The mass polarization in the lowest ⁴S level of Fe²³⁺, from bounds on energies

Fe²³⁺ has three electrons around a clamped point nucleus of charge Z = 26. In the continuum, H = Σᵢ(pᵢ²/2 − 26/rᵢ) + Σᵢ<ⱼ 1/rᵢⱼ hartree. The sector ⁴S has spin 3/2, L = 0 and even parity, with multiplets at E₁ ≤ E₂ ≤ …. Enclose the mean of A = Σᵢ<ⱼ pᵢ·pⱼ in the exact state at E₁.

Bounds, including the one on the percentage change in the shift, are rounded outwards (lower ones down, upper ones up). Widths and that change come from the printed bounds.

Let E(s) be the lowest ⁴S level of H + sA. Using the exact state as a trial function for it gives E(s) ≤ E₁ + s⟨A⟩. So an upper bound on E₁ and a lower bound on E(s) confine ⟨A⟩, from below if s > 0 and from above if s < 0. With 300 Gaussians exp(−Σ aᵢⱼ rᵢ·rⱼ), projected on ⁴S, E₁ ≤ −450.9949. That state has ⟨A⟩ = −0.8117, which isn't a bound. A separate calculation gives E₁ ≥ −450.997 and E₂ ≥ −449.265.

With T the kinetic energy, (Σpᵢ)² ≥ 0 gives A ≥ −T, and Σ(pᵢ − pⱼ)² ≥ 0 gives A ≤ 2T. The virial theorem has ⟨T⟩ = −E₁, so for free −450.997 ≤ ⟨A⟩ ≤ 901.994.

Temple's inequality for H + sA needs a lower bound ρ on its second level. The kinetic energy T + sA is at least (1 − s)T for s > 0, and (1 − 2|s|)T for s < 0. By dilation, −449.265 divided by the same factor will do. It sinks to −450.9949 at s = 0.0038 and s = −0.0019, which limits the steps. We reoptimize the Gaussians for each s, and use the form of the inequality that weights the residual by inverse kinetic energy, in ball arithmetic. The sixth column is the width of E(s)'s enclosure divided by the size of s.
s | ρ | E(s) ≤ | E(s) ≥ | ⟨A⟩ | width per step | seconds
−0.001 | −450.166 | −450.9942 | −451.0306 | ≤ 35.7 | 36 | 17
−0.0003 | −449.535 | −450.9947 | −451.0199 | ≤ 83.4 | 84 | 14
−0.0001 | −449.355 | −450.9948 | −451.0174 | ≤ 225 | 230 | 14
−0.00003 | −449.292 | −450.9949 | −451.0167 | ≤ 727 | 730 | 14
0.00003 | −449.279 | −450.9949 | −451.0165 | ≥ −720 | 720 | 14
0.0001 | −449.310 | −450.9950 | −451.0109 | ≥ −160 | 160 | 16
0.0003 | −449.400 | −450.9951 | −451.0186 | ≥ −79.0 | 78 | 14
0.001 | −449.715 | −450.9958 | −451.0224 | ≥ −27.5 | 27 | 16

The best steps are 0.001 and −0.001, so −27.5 ≤ ⟨A⟩ ≤ 35.7, a width of 14% of the kinetic energy. At s = 0 the same inequality gives E₁ ≥ −451.0164, a width of only 0.022.

To first order a nucleus of mass M shifts the level by ⟨(Σpᵢ)²⟩/2M = (−E₁ + ⟨A⟩)/M. With −450.997 ≤ E₁ ≤ −450.9949, the numerator lies in [423, 487]. The sign of ⟨A⟩ isn't decided, but it changes the shift that reduced masses alone would give by at most 8.0%.